Testing the textbook uncertainty estimate for a Coulomb potential with a 1/r⁴ core in three dimensions

(a) A particle in three dimensions has H = −∇² + V with V = 1/(4r⁴) − 20/r (ħ²/2m = 1). E₀ is its lowest energy with angular momentum ℓ = 2. The kinetic energy here is at least (49/4)/⟨r²⟩. Let C be the minimum over s > 0 of F = 49/(4s²) + V(s). Prove or refute the claim E₀ ≥ C.
(b) As in (a), with V = 1/(2r⁴) − 20/r.
(c) As in (a), with V = 9/r⁴ − 20/r.

Bounds, including those on C, are rounded outwards (lower ones down, upper ones up). Gaps and percentages come from the rounded numbers as printed.

(a) Writing ψ = r²Yf(r), with Y a spherical harmonic, makes f a radial function in 7 dimensions, with ∇²f = f″ + 6f′/r and weight r⁶.

Jensen's inequality would settle it if V were convex in r², but −20/r is concave in it. Here F = −20/s + 49/(4s²) + 1/(4s⁴), and
  s⁴(F + 202/25) = 202s⁴/25 − 20s³ + 49s²/4 + 1/4 = (s − 5/4)²(202s²/25 + s/5 + 1/8) + 7/128 ≥ 0
while F(4/3) = −15 + 441/64 + 81/1024 = −8223/1024 < −8.030. So C is at most that, and at least −202/25 = −8.08.

Take f = φ = r e^(−4r), so that f′/φ = 1/r − 4. Averaging over the normalized φ², ⟨rⁿ⁺¹⟩/⟨rⁿ⟩ = (n + 9)/8, so ⟨1/r⁴⟩ = 256/105, ⟨1/r²⟩ = 8/7 and ⟨1/r⟩ = 1. Then
  kinetic = ⟨16 − 8/r + 1/r²⟩ = 16 − 8 + 8/7 = 64/7
  potential = ⟨−20/r + 1/(4r⁴)⟩ = −20 + 64/105 = −2036/105
and E₀ ≤ 64/7 − 2036/105 = −1076/105 < −10.247. That is less than C, so the claim is false.

A valid lower bound. For real W(r), integrating ‖f′ + Wf‖² by parts gives H = A†A + U, with A = d/dr + W and U = V + div W − W², where div W = W′ + 6W/r (it is enough to treat f that vanish near r = 0). As A†A ≥ 0, E₀ ≥ inf U, and a number lies under U if the difference can be written with no negative term. With W = a, U = −a² + (6a − 20)/r + 1/(4r⁴), and inf U is largest near a = 3.14. For W = 13/4,
  div W = 39/(2r) and W² = 169/16
  U = −169/16 − 1/(2r) + 1/(4r⁴)
  r⁴(U + 869/80) = 3r⁴/10 − r³/2 + 1/4 = (r − 5/4)²(3r²/10 + r/4 + 5/32) + 3/512 ≥ 0
so E₀ ≥ −869/80 > −10.863.

So −10.863 ≤ E₀ ≤ −10.247, a gap of 6.0% of the binding energy. Numerically (uncertified) E₀ ≈ −10.2847. On the same scale the lower bound misses it by 5.6%, and the upper by 0.37%. C ≈ −8.0578 lies above the numerical E₀ by 22% of that scale.

(b) Jensen's inequality would settle it if V were convex in r², but −20/r is concave in it. Here F = −20/s + 49/(4s²) + 1/(2s⁴), and
  s⁴(F + 8) = 8s⁴ − 20s³ + 49s²/4 + 1/2 = 8(s² − 5s/4 − 1/24)² + (5/12)(s − 1)² + 5/72 ≥ 0
while F(4/3) = −15 + 441/64 + 81/512 = −4071/512 < −7.951. So C is at most that, and at least −8.

Take f = φ = r e^(−7r/2), so that f′/φ = 1/r − 7/2. Averaging over the normalized φ², ⟨rⁿ⁺¹⟩/⟨rⁿ⟩ = (n + 9)/7, so ⟨1/r⁴⟩ = 343/240, ⟨1/r²⟩ = 7/8 and ⟨1/r⟩ = 7/8. Then
  kinetic = ⟨49/4 − 7/r + 1/r²⟩ = 49/4 − 49/8 + 7/8 = 7
  potential = ⟨−20/r + 1/(2r⁴)⟩ = −35/2 + 343/480 = −8057/480
and E₀ ≤ 7 − 8057/480 = −4697/480 < −9.785. That is less than C, so the claim is false.

A valid lower bound. With W = b + a/r², U = −b² + (6b − 20)/r − 2ab/r² + 4a/r³ + (1/2 − a²)/r⁴, and inf U is largest near a = −0.382 and b = 3.08. For W = 77/25 − 19/(50r²),
  div W = 462/(25r) − 38/(25r³) and W² = 5929/625 − 1463/(625r²) + 361/(2500r⁴)
  U = −5929/625 − 38/(25r) + 1463/(625r²) − 38/(25r³) + 889/(2500r⁴)
  r⁴(U + 246/25) = 221r⁴/625 − 38r³/25 + 1463r²/625 − 38r/25 + 889/2500 = (221/625)(r² − 475r/221 + 1)² + 16r²/138125 + 1/500 ≥ 0
so E₀ ≥ −246/25 = −9.84.

So −9.840 ≤ E₀ ≤ −9.785, a gap of 0.56% of the binding energy. Numerically (uncertified) E₀ ≈ −9.8132. On the same scale the lower bound misses it by 0.27%, and the upper by 0.29%. C ≈ −7.9621 lies above the numerical E₀ by 19% of that scale.

(c) Jensen's inequality would settle it if V were convex in r², but −20/r is concave in it. Here F = −20/s + 49/(4s²) + 9/s⁴, and
  s⁴(F + 162/25) = 162s⁴/25 − 20s³ + 49s²/4 + 9 = (162/25)(s² − 125s/81 − 5/12)² + (1250/567)(s − 189/100)² + 151s²/11340 ≥ 0
while F(7/4) = −80/7 + 4 + 2304/2401 = −15532/2401 < −6.468. So C is at most that, and at least −162/25 = −6.48.

Take f = φ = r³ e^(−3r), so that f′/φ = 3/r − 3. Averaging over the normalized φ², ⟨rⁿ⁺¹⟩/⟨rⁿ⟩ = (n + 13)/6, so ⟨1/r⁴⟩ = 6/55, ⟨1/r²⟩ = 3/11 and ⟨1/r⟩ = 1/2. Then
  kinetic = ⟨9 − 18/r + 9/r²⟩ = 9 − 9 + 27/11 = 27/11
  potential = ⟨−20/r + 9/r⁴⟩ = −10 + 54/55 = −496/55
and E₀ ≤ 27/11 − 496/55 = −361/55 < −6.563. That is less than C, so the claim is false.

A valid lower bound. With W = b + a/r², U = −b² + (6b − 20)/r − 2ab/r² + 4a/r³ + (9 − a²)/r⁴, and inf U is largest near a = −2.46 and b = 2.37. For W = 237/100 − 49/(20r²),
  div W = 711/(50r) − 49/(5r³) and W² = 56169/10000 − 11613/(1000r²) + 2401/(400r⁴)
  U = −56169/10000 − 289/(50r) + 11613/(1000r²) − 49/(5r³) + 1199/(400r⁴)
  r⁴(U + 3321/500) = 10251r⁴/10000 − 289r³/50 + 11613r²/1000 − 49r/5 + 1199/400 = (10251/10000)(r² − 1700r/603 + 5/3)² + (5/108)(r − 9/5)² + 1907r²/904500 ≥ 0
so E₀ ≥ −3321/500 = −6.642.

So −6.642 ≤ E₀ ≤ −6.563, a gap of 1.4% of the height above the bottom of the well (5.71). Numerically (uncertified) E₀ ≈ −6.6190. On the same scale the lower bound misses it by 0.40%, and the upper by 0.98%. C ≈ −6.4733 lies above the numerical E₀ by 2.6% of that scale.